Is (K⁺, K⁺, π⁻) bound?

With rounded mass ratios and Coulomb forces alone, (K⁺, K⁺, π⁻) has masses 7/2, 7/2 and 1 and charges 1, 1 and −1. In the 3D continuum (ħ = 1),
H = p₁²/7 + p₂²/7 + p₃²/2 + 1/r₁₂ − 1/r₁₃ − 1/r₂₃.
E is the bottom of the spectrum at zero total momentum, with no exchange symmetry imposed.

Final and intermediate bounds are rounded outwards (lower ones down, upper ones up), with their coefficients rounded in the safe direction and the limit on ε down. Percentages come from the printed numbers.

1. The threshold. The atom 13 has reduced mass 7/9 and energy −7/18, so binding means E < −7/18 ≈ −0.38889.

2. One exponential. Any state's mean energy bounds E from above. Put r₁₂ = x + y, r₁₃ = x + z, r₂₃ = y + z, with volume r₁₂r₁₃r₂₃ dx dy dz. For the weight exp(−αx − βy − γz), let Π = αβγ. In units of 1/Π³, the overlap (the integral of 1) is 2(α + β + γ)(αβ + αγ + βγ) − 4Π, and the integral of 1/r₁₂ is 2α²β² + (α + β + γ)Π. By parts, ψ = e^(−F) has ⟨p²⟩ = ⟨∇²F⟩/2. Between two exponentials with exponents a, b and a′, b′ at a particle, its p² gives (a + b)(a′ + b′) − (ab′ + a′b)(1 − cos θ), with θ the angle there, and the integral of 1 − cos θ₁ is 4α²(β + γ). Take ψ = exp(−r₁₂/2 − 13r₂₃/2).
ψ² has (α, β, γ) = (1, 14, 13), Π = 182 and overlap 2·28·209 − 4·182 = 10976. 1/r₁₂ gives 2·14² + 5096 = 5488, 1/r₁₃ gives 2·13² + 5096 = 5434 and 1/r₂₃ gives 2·182² + 5096 = 71344.
Then p₁² gives (1/2)·5488 = 2744, p₂² gives (1/2)·5488 + (13/2)·71344 = 466480 and p₃² gives (13/2)·71344 = 463736. The kinetic energy is (1/7)·2744 + (1/7)·466480 + (1/2)·463736 = 298900 and the net attraction is −5488 + 5434 + 71344 = 71290.
Multiplying the exponents by λ gives ⟨H⟩ ≤ 27.2322λ² − 6.49508λ. At λ ≈ 0.1193, E ≤ −6.49508²/(4·27.2322) ≤ −0.38728. That is 0.41% above −7/18.

3. Two exponentials. Take ψ = φ + χ, with φ = exp(−r₁₂ − 13r₁₃ − 3r₂₃) and χ = exp(−r₁₂ − 3r₁₃ − 13r₂₃).
φ² has (α, β, γ) = (28, 8, 32), Π = 7168 and overlap 2·68·1376 − 4·7168 = 158464. 1/r₁₂ gives 2·224² + 487424 = 587776, 1/r₁₃ gives 2·896² + 487424 = 2093056 and 1/r₂₃ gives 2·256² + 487424 = 618496.
Then p₁² gives 587776 + 13·2093056 = 27797504, p₂² gives 587776 + 3·618496 = 2443264 and p₃² gives 13·2093056 + 3·618496 = 29065216. The kinetic energy is (1/7)·27797504 + (1/7)·2443264 + (1/2)·29065216 = 131969024/7 and the net attraction is −587776 + 2093056 + 618496 = 2123776.
φχ has (α, β, γ) = (18, 18, 32), Π = 10368 and overlap 2·68·1476 − 4·10368 = 159264. 1/r₁₂ gives 2·324² + 705024 = 914976, 1/r₁₃ gives 2·576² + 705024 = 1368576 and 1/r₂₃ gives 2·576² + 705024 = 1368576. The three 1 − cos θ give 64800, 64800 and 147456.
Then p₁² gives 56·159264 − 16·64800 = 7881984, p₂² gives 56·159264 − 16·64800 = 7881984 and p₃² gives 256·159264 − 178·147456 = 14524416. The kinetic energy is (1/7)·7881984 + (1/7)·7881984 + (1/2)·14524416 = 66599424/7 and the net attraction is −914976 + 1368576 + 1368576 = 1822176.
χ² mirrors φ², so φχ counts with the relative weight (56/81)³ ≈ 0.3304525. The sums are about 211093 for the norm, 21996700 for the kinetic energy and 2725920 for the attraction.
Multiplying the exponents by λ gives ⟨H⟩ ≤ 104.204λ² − 12.9133λ. At λ ≈ 0.06196, E ≤ −12.9133²/(4·104.204) ≤ −0.40006.

Result: E ≤ −0.40006. The system is bound by at least 0.40006 − 7/18 ≥ 0.01117, or about 2.9% of the atom's binding energy, which step 2's state missed. A large basis gives −0.41667 (uncertified), so the proof finds about 40% of the binding.
Step 3's state has ⟨1/r₁₂⟩ ≤ 0.262, ⟨1/r₁₃⟩ ≈ 0.531 and ⟨1/r₂₃⟩ ≈ 0.531. So it stays below −7/18 while the coefficient of 1/r₁₂ is under 1 + 0.01117/0.262 ≥ 1.042. Its symmetry also makes ⟨H⟩ the same for the inverse masses 2/7 ± ε, whose threshold is −(1/2)/(9/7 − ε). Since 9/7 − (1/2)/0.40006 > 0.035, those bind for all ε ≤ 0.035.